Weighted clusters for the spin-1/2 Heisenberg model on the stacked kagome lattice, J = (−1, 1)

Spins 1/2 sit on the infinite stacked kagome lattice (identical layers directly above each other). Its 3D cell has three sites (A1 to A3), and A2(0,1,0) is A2 shifted by (0,1,0) cells. Each cell's nine bonds form two symmetry classes:
class 1, J₁ = −1: A1–A2, A1–A2(0,1,0), A1–A3, A1–A3(−1,1,0), A2–A3, A2–A3(−1,0,0) (in a layer, making sheets)
class 2, J₂ = 1: A1–A1(0,0,1), A2–A2(0,0,1), A3–A3(0,0,1) (between layers, making chains)
H = Σ J Sᵢ·Sⱼ counts each bond once, with ħ = 1. Bound the ground-state energy per site, e.

Bounds are rounded outwards (lower ones down, upper ones up). Gaps and percentages come from the printed numbers.

Let c₁, c₂ be the means of ⟨S·S⟩ over each class. Then e = −2c₁ + c₂. Adding angular momenta shows −c₁ ≥ −1/4 on a bond and 2c₂ ≥ −1 on a two-arm star (A1, A1(0,0,1), A1(0,0,−1)). Multiplying by 2 and 0.5 and summing gives e ≥ −1.0000.

Any state bounds e from above. These repeat a unit along the given cell vectors, perhaps with commuting or disjoint gates on top, so that interval arithmetic can evaluate them on the infinite lattice.
optimized unit | repeated by | e ≤
six unentangled spins | (1,0,0) (0,1,0) (0,0,2) | −0.75 + 10⁻⁶
six spins with 18 commuting gates exp(−iθSᶻSᶻ), one a bond, in local axes | (1,0,0) (0,1,0) (0,0,2) | −0.7988
one 12-site and one 6-site cluster | (1,0,2) (1,−1,−2) (0,1,−2) | −0.7921
one 12-site cluster joined by three 4-site gates | (1,0,0) (0,1,2) (0,1,−2) | −0.8026

For Anderson's cluster bound, spread one cell's total couplings, −6 for c₁ and 3 for c₂, over the matching terms in a cluster, to make an operator W. Averaged over its symmetry copies, ⟨W⟩ = 3e in the ground state, so e ≥ λ/3 for its lowest eigenvalue λ. The weights can be tuned, and other terms added with weights that cancel over equivalent places, since neither changes that average. These are six of 43 clusters tried with tuned weights, each the best trade-off of bound and simplicity in its size range, except II, picked as a weaker contrast:
I, a class-1 triangle with two of its twelve neighbours: A1, A2, A3, A2(0,0,1), A2(0,0,−1)
II, a square with two of its 14 neighbours: A1, A2, A2(0,0,1), A1(0,0,1), A3, A3(0,0,1)
III, a class-1 bond with four of its nine neighbours and two further sites: A1, A2, A1(0,0,1), A1(0,0,−1), A2(0,0,1), A2(0,0,−1), A3(0,0,1), A3(0,0,−1)
IV, a class-1 triangle with six of its twelve neighbours: A1, A2, A3, A1(0,0,1), A1(0,0,−1), A2(0,0,1), A2(0,0,−1), A3(0,0,1), A3(0,0,−1)
V, A1 with its six neighbours and six further sites: A1, A2, A3, A2(0,1,0), A3(−1,1,0), A1(0,0,1), A1(0,0,−1), A2(0,0,1), A2(0,0,−1), A3(0,0,1), A3(0,0,−1), A2(0,1,1), A2(0,1,−1)
VI, a class-2 bond with its ten neighbours and four further sites: A1, A1(0,0,1), A2, A2(0,0,1), A3, A3(0,0,1), A2(0,1,0), A2(0,1,1), A3(−1,1,0), A3(−1,1,1), A1(0,0,−1), A1(0,0,2), A2(0,0,−1), A3(0,0,−1), A2(0,1,−1), A3(−1,1,−1)

The table has certified lower bounds on e, with the number of free weights in brackets. The gap is from a row's best bound to the best trial state's energy, relative to that energy's magnitude, 0.8026.
cluster | sites | bonds by class | equal weights | tuned weights | added pair terms | added four-site terms | gap | seconds
I | 5 | 3+2 | −0.9511 | −0.9386 (1) | none free | none free | 17% | <0.1
II | 6 | 6+3 | −1.0176 | none free | none free | none free | 27% | <0.1
III | 8 | 7+4 | −0.8939 | −0.8809 (2) | −0.8671 (5) | −0.8658 (28) | 7.9% | 0.4
IV | 9 | 9+6 | −0.8795 | −0.8656 (1) | none free | −0.8655 (3) | 7.8% | 0.2
V | 13 | 14+8 | −0.8770 | −0.8555 (12) | −0.8409 (35) | not run | 4.8% | 5
VI | 16 | 18+11 | −0.8655 | −0.8455 (9) | −0.8396 (26) | not run | 4.6% | 24
On VI, tuned weights close 32% of the gap from −0.8655 and added pair terms 9.4%. The 5 sites of I beat the 6 of II by 0.079.

Number the sites of VI from 1 to 16. Each row's terms share its weight evenly.
for | terms | equal weight | mean in a ground state of that W | tuned weight
c₁ | 1–3, 1–5, 1–7, 1–9 | −4/3 | 0.221 | −4.6
c₁ | 2–4, 2–6, 2–8, 2–10 | −4/3 | 0.226 | −0.62
c₁ | 3–5, 7–9 | −2/3 | 0.220 | −1.36
c₁ | 4–6, 8–10 | −2/3 | 0.234 | 0.32
c₁ | 11–13, 11–14, 11–15, 11–16 | −4/3 | 0.234 | 0.11
c₁ | 13–14, 15–16 | −2/3 | 0.234 | 0.15
c₂ | 1–2 | 3/11 | −0.326 | 0.65
c₂ | 1–11 | 3/11 | −0.380 | 0.44
c₂ | 2–12 | 3/11 | −0.459 | 0.16
c₂ | 3–4, 5–6, 7–8, 9–10 | 12/11 | −0.417 | 0.86
c₂ | 3–13, 5–14, 7–15, 9–16 | 12/11 | −0.419 | 0.89
Equal weights let c₂ be −0.459 on 2–12 but −0.326 on the equivalent 1–2. Tuning gives these two terms the weights 0.16 and 0.65, and both means become −0.380 in a mixture of the tuned W's lowest states. For total Sᶻ = 0, 1, 2, 3, 4, W's lowest levels are −2.5362, −2.5362, −2.5362, −2.4604, −2.2417, and no other sector goes below the least of them. With these rounded weights, interval Cholesky factorization proves W ≥ −2.5363, so e ≥ −0.8455.

That optimum still tells apart operators that the lattice makes equivalent. Added terms equalize the set below, the best of up to four tried, using six of the 17 further free weights.
added terms | mean beforehand | weight
S·S on 1–4, 1–6, 1–8, 1–10 | −0.264 | 0.57
S·S on 1–13, 1–14, 1–15, 1–16 | −0.255 | 0.63
S·S on 2–3, 2–5, 2–7, 2–9 | −0.273 | −0.44
S·S on 3–6, 4–5, 7–10, 8–9 | −0.269 | −0.14
S·S on 3–11, 5–11, 7–11, 9–11 | −0.296 | −0.44
S·S on 3–14, 5–13, 7–16, 9–15 | −0.266 | −0.14
S·S on 4–12, 6–12, 8–12, 10–12 | −0.296 | −0.04
The eleven earlier weights are now −5.49, −0.11, −1.07, 0.22, 0.29, 0.16, 0.94, 0.89, 0.04, 0.57, 0.56. With this rounding, W ≥ −2.5211, so e ≥ −0.8404, a gain of 0.0051. The table's −0.8396 comes from a separate certificate, with all 26 free weights tuned to seven decimals.

The best lower bound is the table's entry for VI with added pair terms, whose certificate isn't printed. So −0.8396 ≤ e ≤ −0.8026, which is 0.0526 to 0.0896 below the unentangled state's −0.75. Quantum Monte Carlo on 1080 sites at temperature 1/40 gives an uncertified −0.8113 ± 0.0002, 76% of the way from the lower bound to the upper.
uncertified mean | optimum of cluster VI | best trial state | difference × coefficient in e
c₁ | 0.2338 | 0.2306 | 0.0064
c₂ | −0.3719 | −0.3415 | 0.0304
The last column adds up to 0.0368, which differs from cluster VI's gap of 0.0370 owing to rounding.

Retuning cluster V, without added terms, at other values of J₂ gives these bounds, beside its uncertified means:
J₂ | e ≥ | c₁ | c₂
0.25 | −0.5815 | 0.25 | −0.34
0.5 | −0.6686 | 0.24 | −0.36
0.75 | −0.7602 | 0.24 | −0.37
1.25 | −0.9541 | 0.23 | −0.40
1.5 | −1.0556 | 0.22 | −0.41
2 | −1.2656 | 0.20 | −0.43
Used as a trial state at another J₂, the original ground state has energy e + (c₂)(J₂ − 1), which can't be below that row's bound. Since e ≤ −0.8026, J₂ = 2 gives c₂ ≥ (−1.2656 + 0.8026)/1 ≥ −0.463 and J₂ = 0.25 gives c₂ ≤ (−0.5815 + 0.8026)/(−0.75) ≤ −0.294.